A Landau-level droplet of nine spin-polarized fermions at L = 51 with Coulomb repulsion: bounds from smaller clusters

Nine spin-polarized fermions in the plane are restricted to one Landau level, with orbitals of angular momentum 0, 1, 2, … and total angular momentum L = 51, which leaves 157 states. A pair of relative angular momentum m (odd) has the energy V_m = (2m − 1)!!/(2m)!!, which is 1/r in the lowest level, scaled. Bound the least interaction energy E.

Bounds are rounded outwards (lower ones down, upper ones up), the certificate's constant down, and the first term of each S(x) up. Gaps come from the printed numbers.

The energy is Σ V_m n_m, where n_m ≥ 0 is the mean number of pairs with that m, so conditions on the n_m bound it from below. The m of the 36 pairs sum to 9/2 times the part of L that isn't in the centre of mass, so Σ m n_m ≤ 9·51/2 = 229.5, a mean m ≤ 51/8. The optimum, on the convex hull of V_m, is n₅ = 11.25 and n₇ = 24.75, with V₅ = 63/256 and V₇ = 429/2048, so E ≥ 11.25·(63/256) + 24.75·(429/2048) → 7.95.

The guiding-centre structure factor at wave number √x is a mean square. Averaged over directions, that says S(x) = 4.5 exp(x/2) + Σ n_m L_m(x) ≥ 0, with Laguerre's L_m. With the first term rounded up, that optimum has S(0.5) ≈ 5.78 + 11.25·(−0.446) + 24.75·(−0.518) ≈ −12.1. Imposing it at 19 points up to x = 5 gives 9.56, at n₁ ≈ 3.19, n₃ ≈ 16.44, n₇ ≈ 1.71, n₉ ≈ 7.09, n₁₃ ≈ 6.16 and n₁₅ ≈ 1.41 (rounded afterwards). The rounded certificate is V_m ≥ 0.4467 − 0.0211 m + 0.0994 L_m(0.5) + 0.12 L_m(0.6) + 0.0253 L_m(1.5) + 0.011 L_m(2) for m = 1, 3, …, 51, so E ≥ 36·0.4467 − 0.0211·229.5 − 0.0994·5.78 − 0.12·6.08 − 0.0253·9.53 − 0.011·12.24 ≥ 9.55. The unrounded certificate, which isn't printed, proves the stronger 9.56.

Clusters give another bound. Let e_k(M) be the least energy of k particles with angular momentum M. Any k of the nine have the same energy per pair as the whole, and a mean internal M ≤ 51(k − 1)/8, so the lower convex hull of e_k over all M ≤ 51 bounds that energy. Only M near the mean are listed, but the hull also takes in the others, bounded by diagonalization or by the hull for k − 1.
k = 3, mean M ≤ 51/4: for M = 8 to 17, e₃ ≥ 0.9651, 0.8085, 0.8085, 0.7785, 0.6986, 0.6986, 0.6823, 0.6234, 0.6234, 0.6117. The hull rests on M = 12 and 15, so E ≥ (36/3)·[(3/4)·0.6986 + (1/4)·0.6234] ≥ 8.15.
k = 4, mean M ≤ 153/8: for M = 15 to 24, e₄ ≥ 1.6933, 1.6519, 1.6131, 1.4733, 1.4733, 1.4423, 1.4038, 1.3289, 1.3289, 1.305. The hull rests on M = 18 and 22, so E ≥ (36/6)·[(23/32)·1.4733 + (9/32)·1.3289] ≥ 8.59.
k = 5, mean M ≤ 51/2: for M = 21 to 30, e₅ ≥ 2.8624, 2.7417, 2.7221, 2.6774, 2.5357, 2.5227, 2.4924, 2.4533, 2.4124, 2.2875. The hull rests on M = 25 and 30, so E ≥ (36/10)·[(9/10)·2.5357 + (1/10)·2.2875] ≥ 9.03.

From above, the best single configuration, in the orbitals 0, 2, 4, 5, 6, 7, 8, 9, 10, has n₁, n₃, …, n₁₅ ≈ 7.89, 6.96, 5.33, 3.83, 3.70, 2.89, 2.49, 1.65 and, from all its unrounded n_m, E ≤ 10.21. Diagonalization gives 7.08, 7.23, 5.79, 4.19, 3.54, 2.94, 2.27, 1.54 and E ≤ 10.02.
bound | largest matrix | E ≥ | gap/10.02 | time
pairs | 1 | 7.95 | 21% | –
pairs and S(x) | 1 | 9.56 | 4.6% | 40 ms
k = 3 | 24 | 8.15 | 19% | 20 ms
k = 4 | 136 | 8.59 | 14% | 50 ms
k = 5 | 674 | 9.03 | 9.9% | 0.6 s

For L = 48 to 53, the best of these methods, rerun at each L (reaching k = 8, 5, 5, 5, 5 and 5, with clusters capped at 1,600 states), put E in [10.12, 10.34], [9.77, 10.23], [9.66, 10.10], [9.56, 10.02], [9.47, 9.90], [9.39, 9.89].